Bosons with frustrated hopping on the kagome lattice at fixed chemical potential: moment bootstrap

Each site of the infinite kagome lattice (corner-sharing triangles) holds any number of bosons, n = b†b. A site has 4 neighbours.
H = Σ_⟨ij⟩ (b_i†b_j + h.c.) + 5 Σ n_i(n_i − 1) − 7 Σ n_i.
Bound e, the lowest energy per site over all particle numbers.

Bounds and proved ranges are rounded outwards (lower ends down, upper ends up). Gaps come from the rounded bounds.

For a first lower bound, dropping (b_i + b_j)†(b_i + b_j) ≥ 0 from every bond leaves 5n(n − 1) − 11n on each site. For n = 0, 1, 2, … this convex function starts 0, −11, −12, −3, 16, so e ≥ −12.

Trial states give the upper bounds −7.26 from a mean-field product with ⟨n⟩ = 1.20 and |⟨b⟩| = 0.77; −7.39 from a product of clusters of 3 sites.

The bootstrap works with the moments of a large periodic lattice's ground state, which stays a ground state when averaged over the space group, complex conjugation and the global phase. Let 1 be a neighbour of site 0, and average over the choices. Then
e = −7⟨n⟩ + 5⟨b†²b²⟩ + 4⟨b₀†b₁⟩.
Minimizing this under constraints that the ground state obeys gives a lower bound. For any operators O, the matrix ⟨O†O′⟩ is positive (positivity), and ⟨[H, O]⟩ = 0 (stationarity). As no O can lower the energy, the matrix G(O, O′) = ½⟨O†[H, O′] + O′†[H, O]⟩ is positive too (stability). For example,
G(b, b) = 7⟨n⟩ − 10⟨b†²b²⟩ − 4⟨b₀†b₁⟩
G(b†, b†) = −7 + 13⟨n⟩ + 10⟨b†²b²⟩ + 4⟨b₀†b₁⟩
G(n, n) = −4⟨b₀†b₁⟩
G(b², b²) = 4⟨b†²b²⟩ − 20⟨b†³b³⟩ − 8⟨b₀†²b₀b₁⟩
G(b†b², b†b²) = −3⟨b†²b²⟩ − 23⟨b†³b³⟩ − 10⟨b†⁴b⁴⟩ − 8⟨b₀†²b₀b₁⟩ − 4⟨b₀†³b₀²b₁⟩
G(b†², b†²) = −8 + 104⟨n⟩ + 116⟨b†²b²⟩ + 20⟨b†³b³⟩ + 16⟨b₀†b₁⟩ + 8⟨b₀†²b₀b₁⟩
G(b, b†b²) = −3⟨b†²b²⟩ − 10⟨b†³b³⟩ − 4⟨b₀†²b₀b₁⟩

The first rung is positivity for the operators 1, b₀², b₀³, and b, b† and n on site 0 and its 4 neighbours. Later rungs add stationarity and stability, which grow with the moments in use, and these groups of operators with their adjoints (not counting any that the first rung has):
hops (8 operators): b_i†b_j, n_j on bonds at site 0
far (44 operators): b within three steps
two-step (28 operators): b_i†b_k for two-step paths that contain site 0, other than the hops
cubics (42 operators): b_i, n_i b_i, n_i b_j, b_i†b_j² on the hops' bonds
pairs (17 operators): b_i², b_i b_j there
quartics (25 operators): b_i†²b_i², b_i†²b_i b_j, n_i n_j there
integers: ⟨O†(n₀ − m)(n₀ − m − 1)O′⟩ is positive, for m = 0…3 and O of degree 2 or less
Each dual certificate is checked in interval arithmetic. Its residual is controlled by a priori bounds ⟨b†ᵏbᵏ⟩ ≤ 2.1, 2.4, 1.8, 1.4, … for k = 1, 2, …, which follow from G(bᵏ, bᵏ) ≥ 0.

Each row keeps the earlier constraints. Where there was a choice, the first column shows the gap that each candidate would leave, and the best was taken. Gaps to −7.39 are relative to the size of the best trial state's hopping energy, which is 1.16.
gap if added | added | moments | largest matrix | e ≥ | gap | seconds (other candidates excluded)
– | first rung | 9 | 6 | −9.81 | 209% | 0.03
– | stationarity and stability | 15 | 6 | −9.81 | 209% | 0.03
hops 98%, far 209%, two-step 156%, cubics 123%, pairs 209%, quartics 133%, integers 139% | hops | 58 | 14 | −8.53 | 98% | 0.05
far 98%, two-step 76%, cubics 84%, pairs 91%, quartics 54%, integers 95% | quartics | 154 | 39 | −8.02 | 54% | 0.1
far 54%, two-step 43%, cubics 47%, pairs 54%, integers 51% | two-step | 368 | 67 | −7.89 | 43% | 0.5
far 43%, cubics 41%, pairs 42%, integers 39% | integers | 390 | 67 | −7.84 | 39% | 0.7
far 39%, cubics 37%, pairs 38% | cubics | 522 | 67 | −7.82 | 37% | 1
far 37%, pairs 36% | pairs | 522 | 67 | −7.81 | 36% | 1
– | far | 861 | 67 | −7.81 | 36% | 4
The last rung has 104 stationarity equations. Its gap is 75% without stability, 54% without quartics, 47% without hops, 42% without two-step, 40% without integers, 38% without cubics, 38% without stationarity, 37% without pairs and still 36% without far.

Some optimal moments of the first and last rungs follow. They are uncertified, and quantities at an optimum use their unrounded values. Extremizing a moment on the last rung, with the energy held below the best trial state's, proves a range for it. A dash marks a first-rung moment that isn't in e, or a range that wasn't calculated.
moment | first rung | last rung | proved range
⟨n⟩ | 1.40 | 1.23 | 0.97 to 1.47
⟨b†²b²⟩ | 0.56 | 0.51 | 0.05 to 0.97
⟨b₀†b₁⟩ | −0.70 | −0.44 | −0.56 to −0.18
⟨n₀n₁⟩ | – | 1.459 | –
⟨b†³b³⟩ | – | 0.015 | –
At the last optimum, G(b, b†b²)² ≤ G(b, b) G(b†b², b†b²) reads 0.284² ≤ 5.23 × 0.976. The bounds leave open whether the density is exactly 1. In all, −7.81 ≤ e ≤ −7.39. Fitted to the last rung's moments, the operator A ≈ b₀ + 1.46n₀b₀ + 0.54 Σ_j b_j − 0.071n₀ Σ_j b_j + 0.75 Σ_j n_j b_j has ⟨A†A⟩ = 0.072 before rounding, against 1.2 for its first term alone, so its square is a nearly tight constraint.

With stationarity, stability, hops, quartics and two-step added, at other chemical potentials:
coefficient of Σ n | e ≥ | trial state's e | ⟨n⟩
−2 | −2.79 | −2.29 | 0.64 to 1.11
−9/2 | −5.18 | −4.79 | 0.83 to 1.24
−19/2 | −11.51 | −10.77 | 1.16 to 1.95
−12 | −15.92 | −15.03 | 1.45 to 2.20